Free energy of a spin-1/2 Heisenberg cluster on a 2×4 grid with both diagonals

Quantum spins a, b, c, d, e, f, g, h of size 1/2 have H = ΣJ S·S′ = a·b + a·f + b·e + c·d + c·h + d·g + e·f + g·h − 2 (a·e + b·c + b·f + b·g + c·f + c·g + d·h + f·g). With ħ and Boltzmann's constant 1, bound F = −T ln Z at T = 2.

Bounds are rounded outwards (lower ones down, upper ones up), and the gaps between them come from the printed numbers.

There are 2⁸ = 256 states. With X = S(S + 1) = 3/4, the means mₙ of Hⁿ over them are m₁ = 0, m₂ = ΣJ²XX′/3 = (8×(3/4)² + 8×4×(3/4)²)/3 = 15/2 and, with twelve triangles, m₃ = (2/3)ΣΠ(JX) − ΣJ³XX′/6 = (2/3)(−8×27/32 − 4×27/8) − (−63/2)/6 = −33/4. Exact integer traces give the next ones as 1155/8, −2955/8, 65961/16, −250635/16.

Adding angular momenta, b·(a + e) ≥ −1, −2 a·e ≥ −1/2, f·(a + e) ≥ −1, −2 c·(b + g) ≥ −1, −2 f·(b + c + g) ≥ −3/2, −2 b·g ≥ −1/2, d·(c + g) ≥ −1, h·(c + g) ≥ −1 and −2 d·h ≥ −1/2, so H ≥ −8. Likewise b·(a + e) ≤ 1/2, −2 a·e ≤ 3/2, f·(a + e) ≤ 1/2, −2 c·(b + f + g) ≤ 5/2, −2 (b·f + b·g + f·g) ≤ 3/2, d·(c + g) ≤ 1/2, h·(c + g) ≤ 1/2 and −2 d·h ≤ 3/2, so H ≤ 9.

Z/256 is the mean over the spectrum of φ(x) = exp(−(1/2)x), whose derivatives alternate in sign. A Gauss, Radau or Lobatto rule replaces the spectrum by a few weighted nodes with the same first K moments. It fixes none, one or both of those two ends as nodes, and the others are the roots of an orthogonal polynomial. By Hermite's remainder it overestimates Z if it has a node at −8, and otherwise underestimates it.
K = 2: Radau gives (15/143) φ(−8) + (128/143) φ(15/16) ≈ 5.727 + 0.560, so F ≥ −14.768.
   Radau gives (54/59) φ(−5/6) + (5/59) φ(9) ≈ 1.388 + 0.001, so F ≤ −11.747.
K = 3: Lobatto gives 0.0691944 φ(−8) + 0.893543 φ(21/86) + (159/4267) φ(9) ≈ 3.778 + 0.791 + 0.0004, so F ≥ −14.130.
   Gauss, from the roots of 10x² + 11x − 75, gives 0.40155 φ(−3.3433) + 0.59845 φ(2.243) ≈ 2.137 + 0.195, so F ≤ −12.783.
K = 4: Radau, from the roots of 954x² − 637x − 5574, gives 0.02610 φ(−8) + 0.5108 φ(−2.106) + 0.4631 φ(2.774) ≈ 1.425 + 1.464 + 0.116, so F ≥ −13.291.
   Radau, from the roots of 556x² + 1244x − 3643, gives 0.3129 φ(−3.912) + 0.6771 φ(1.675) + 0.01002 φ(9) ≈ 2.213 + 0.293 + 0.0001, so F ≤ −12.927.
K = 5: Lobatto, from the roots of 175912x² + 80194x − 1076077, gives 0.01874 φ(−8) + 0.4217 φ(−2.712) + 0.5549 φ(2.256) + 0.004641 φ(9) ≈ 1.023 + 1.636 + 0.180 + 5×10⁻⁵, so F ≥ −13.178.
   Gauss, from the roots of x³ + 1.881x² − 17.18x − 5.857, gives 0.1570 φ(−5.052) + 0.5633 φ(−0.3310) + 0.2797 φ(3.502) ≈ 1.963 + 0.665 + 0.049, so F ≤ −13.059.
K = 6: Radau, from the roots of x³ − 0.42945x² − 15.638x + 7.6420, gives 0.009414 φ(−8) + 0.2397 φ(−3.981) + 0.5580 φ(0.4896) + 0.1929 φ(3.921) ≈ 0.514 + 1.754 + 0.437 + 0.027, so F ≥ −13.101.
   Radau, from the roots of x³ + 3.33806x² − 13.9208x − 15.4043, gives 0.12201 φ(−5.3904) + 0.50295 φ(−0.9514) + 0.37343 φ(3.004) + 0.0016084 φ(9) ≈ 1.807 + 0.809 + 0.083 + 2×10⁻⁵, so F ≤ −13.076.

Twenty traces took 0.03 s. Gaps are relative to −T ln 256 − F, which is 2.00 at the last row's midpoint, and K = 11 is skipped.
K | F ≥ | F ≤ | gap
6 | −13.101 | −13.076 | 1.3%
7 | −13.0926 | −13.0865 | 0.31%
8 | −13.0886 | −13.0875 | 0.055%
9 | −13.08820 | −13.08798 | 0.011%
10 | −13.088054 | −13.088025 | 0.0015%
12 | −13.08803996 | −13.08803943 | 2.7×10⁻⁵%
For the lower bound at K = 6, the bond-by-bond floor −10 gives −13.114, and the floor −7.30 from a certified diagonalization gives −13.097.

The susceptibility has χT = tr M²e^(−H/T)/Z, with M = ΣSᶻ. The same rules bound that trace, on the spectrum weighted by M², and it is divided by the opposite bound on Z. The mean of M² over all states is ΣX/3 = 2, that of M²H is (2/9)ΣJXX′ = −1, and higher powers of H give 12, −91/4, 707/4, −581. With K = 12:
T | F ≥ | F ≤ | χT ≥ | χT ≤
8 | −44.850 | −44.849 | 2.096 | 2.097
4 | −23.181 | −23.180 | 2.117 | 2.118
2 | −13.089 | −13.088 | 1.919 | 1.920
1 | −9.038 | −9.037 | 1.216 | 1.217
1/2 | −7.74 | −7.70 | 0.48 | 0.55